Weighted cluster bounds for the attractive Hubbard model on the chain of edge-sharing hexagons at n = 1

Spin-½ electrons move on an infinite one-dimensional lattice with sites A, B, C and D in each cell. Each cell's bonds, with the far end's cell offset in brackets, are of two types:
  α (legs): A–B, C–D, B–A(1), D–C(1)
  β (rungs): A–C
Coordination numbers are 3 for A and C, and 2 for B and D.

  H = −Σ_bonds t T_ij + Σ_sites (U/2) q_i²,

with T_ij = Σ_σ (c†_iσ c_jσ + h.c.) and q_i = n_i − 1. Here t = 1 and U = −1. There is n = 1 electron per site, and e is the ground-state energy per site. How well do clusters of 2 to 8 sites, and stars, bound e from below?

Bounds are rounded outwards (lower ones down, upper ones up), and levels are rounded down unless marked “about”. Unless stated otherwise, gaps and percentages come from the printed numbers.

Single bonds. Sharing each site's terms equally among its bonds writes H as a sum of two-site operators h.
  α, 4 per cell (1 = A, 2 = B): h = −T_12 − (1/6) q_1² − 0.25 q_2². Its covalent and even ionic singlets form [[0, −2], [−2, −5/12]]. With N = 0 to 4 electrons the lowest levels are −5/12, −5/24 − (1/24)√577 ≥ −1.2093, −5/24 − (1/24)√2329 ≥ −2.2192, −5/24 − (1/24)√577 ≥ −1.2093 and −5/12.
  β, 1 per cell (1 = A, 2 = C): h = −T_12 − (1/6)(q_1² + q_2²). Its covalent and even ionic singlets form [[0, −2], [−2, −1/3]]. The levels are −1/3, −7/6, −1/6 − (1/6)√145 ≥ −2.1736, −7/6 and −1/3.
The minima add, so e ≥ [4 × (−2.2192) − 2.1736]/4 = −2.7626.

Stars. Give each site its own terms and half of each of its bonds. Its neighbours then enter through a single orbital 2, with hopping ½√(Σt²).
  A and C: Σt² = 3 × 1², so h = −√0.75 T_12 − 0.5 q_1², with lowest levels −0.5, −0.25 − 0.25√13 ≥ −1.1514, −2, −0.25 − 0.25√13 ≥ −1.1514 and −0.5 for N = 0 to 4.
  B and D: Σt² = 2 × 1², so h = −√0.5 T_12 − 0.5 q_1², with lowest levels −0.5, −1, −0.25 − 0.25√33 ≥ −1.6862, −1 and −0.5 for N = 0 to 4.
So e ≥ [2 × (−2.0000) + 2 × (−1.6862)]/4 = −1.8431.

Upper bounds come from trial states. Uncorrelated sites, filled at random so as to minimize just the on-site terms, have energy −0.5. A Hartree–Fock state (densities that differ by up to 0.38 on equivalent sites) gives e ≤ −1.6540. Matrix-product states of bond dimension 16, 40 and 100 give e ≤ −1.6324, −1.6629 and −1.6688. A gap is the distance from a lower bound to −1.6688, relative to the energy −0.5 + 1.6688 = 1.1688 gained over the uncorrelated sites.

Anderson's clusters. Averaging a ground state over the lattice's symmetries keeps its energy and gives equivalent terms equal means. The equivalent sites are A ~ C and B ~ D. So if a cluster operator h has the same total coefficient, for each type of term, as one cell of H, then 4e = ⟨h⟩, which is at least the lowest level λ of h over all sectors of particle number and Sᶻ. Particle–hole symmetry makes a chemical potential unnecessary. A cluster's means refer to the lowest state of h, or to a mixture if there are several. The table gives the lower bound on e when each total is shared equally, and when the shares are optimized. Sites are named by position, so B1 is site B of cell 1.
row | sites | shape | bonds | largest sector | equal weights | optimized | gap | seconds
(a) | A0 B0 C0 | path | 1α 1β | 9 | −2.3765 | −2.3262 | 56% | <0.1
(b) | A0 B0 C0 D0 | path | 2α 1β | 36 | −2.3261 | −2.3261 | 56% | <0.1
(c) | B0 A1 B1 C1 | star | 2α 1β | 36 | −1.8452 | −1.7975 | 11% | <0.1
(d) | A0 B0 C0 D0 A1 | path | 3α 1β | 100 | −2.0130 | −1.9518 | 24% | 0.1
(e) | A0 B0 A1 B1 C1 | tree | 3α 1β | 100 | −1.9314 | −1.7782 | 9.4% | 0.2
(f) | A0 B0 C0 D0 A1 C1 | 6-ring | 4α 2β | 400 | −1.9498 | −1.9498 | 24% | 0.1
(g) | A0 B0 A1 B1 C1 A2 | tree | 4α 1β | 400 | −1.9915 | −1.7721 | 8.8% | 0.4
(h) | A0 B0 C0 D0 A1 B1 C1 | 6-ring, one dangling site | 5α 2β | 1225 | −1.8634 | −1.7761 | 9.2% | 2
(i) | A0 B0 D0 A1 B1 C1 D1 | tree | 5α 1β | 1225 | −1.8530 | −1.7711 | 8.8% | 1
(j) | A0 B0 C0 D0 A1 B1 C1 D1 | 6-ring, two dangling sites | 6α 2β | 4900 | −1.8563 | −1.7688 | 8.6% | 9
With equal weights (d), (e), (f), (g), (h), (i) and (j) each lose to some smaller cluster. Optimized, (c) with 4 sites beats every equal-weight row. At equal size, optimized (g) beats (f) and (i) beats (h) despite having fewer bonds.

Number the sites as listed, from 1. Row (a) has bonds α 12, β 13. Its optimized weights round to
  h = −4 T_12 − T_13 − q_1² − q_2².
With 0, 1, 2, … electrons the lowest levels are about −2.00, −5.16, −9.306, −9.303, −9.306, −5.16, −2.00. The proved minimum gives e ≥ −9.3063/4 ≥ −2.3266. A separate certificate, not shown, has less rounded coefficients, and its own minimum over all particle numbers gives −2.3262.

Row (c) has bonds α 12 23, β 24. Its optimized weights round to
  h = −4(T_12 + T_23)/2 − T_24 − 1.04 q_2² + 0.04 q_4² − (q_1² + q_3²)/2.
The levels are about −2.00, −4.28, −7.188, −7.192, −7.188, −7.192, −7.188, −4.28, −2.00. The proved minimum gives e ≥ −7.1916/4 = −1.7979. A separate certificate with less rounded coefficients gives −1.7975.

Row (e) has bonds α 12 23 34, β 35. Its optimized weights round to
  h = −0.17 T_12 − 2.01 T_23 − 1.82 T_34 − T_35 + 0.11 q_1² − 1.13 q_3² + 0.02 q_5² − 0.88 q_2² − 0.12 q_4².
The levels are about −2.00, −4.14, −6.93, −7.079, −7.113, −7.113, −7.113, −7.079, −6.93, −4.14, −2.00. The proved minimum gives e ≥ −7.1129/4 ≥ −1.7783. A separate certificate with less rounded coefficients gives −1.7782.

Row (i) has bonds α 12 24 36 45 67, β 46. In its certificate, h is the sum over rows of the coefficient times the average of the operators.
operators | equal share | mean at equal shares (uncertified) | optimized coefficient, rounded
T_ij on α bonds, total −4:
  T_12 | 1/5 | 1.79 | −0.16
  T_24 | 1/5 | 0.80 | −1.67
  T_36, T_67 | 2/5 | 1.26 | −0.66
  T_45 | 1/5 | 1.60 | −1.51
q_i² on A and C, total −1:
  q_1² | 1/3 | 0.59 | 0.15
  q_4² | 1/3 | 0.55 | −0.88
  q_6² | 1/3 | 0.54 | −0.27
q_i² on B and D, total −1:
  q_2² | 1/4 | 0.57 | −0.61
  q_3², q_7² | 1/2 | 0.69 | 0
  q_5² | 1/4 | 0.58 | −0.39
The terms that leave no choice add −T_46.
The levels are about −2.00, −3.82, −6.18, −6.51, −6.92, −7.089, −7.089, −7.089, −7.089, −7.089, −6.92, −6.51, −6.18, −3.82, −2.00. The proved minimum gives e ≥ −7.0895/4 ≥ −1.7724. A separate certificate with less rounded coefficients gives −1.7711. Equal weights let ⟨T_12⟩ exceed ⟨T_24⟩ by 0.99, and the optimum brings both to about 1.31.

Reweighting (i) gains 0.0819, or 44% of its gap at equal weights. By the unrounded bounds of separate runs, reweighting only T_ij gives 66% of that gain and only q_i² gives 17%.

The gap 0.1023 of (i) splits among the terms of H by the difference of their uncertified means:
term | coefficient per site | mean in the bound | in the best trial state | part of the gap
T_ij on α bonds | −1 | 1.3096 | 1.1637 | 0.146
T_ij on β bonds | −0.25 | 0.6946 | 0.8868 | −0.048
q_i² on A and C | −0.25 | 0.5556 | 0.5516 | 0.001
q_i² on B and D | −0.25 | 0.5957 | 0.5821 | 0.003

Result: −1.7688 ≤ e ≤ −1.6688, a gap of 8.6%. The lower bound comes from row (j), by a separate certificate that is not shown. The best mean-field energy found, −1.6540, is too high by 0.0148 to 0.1148.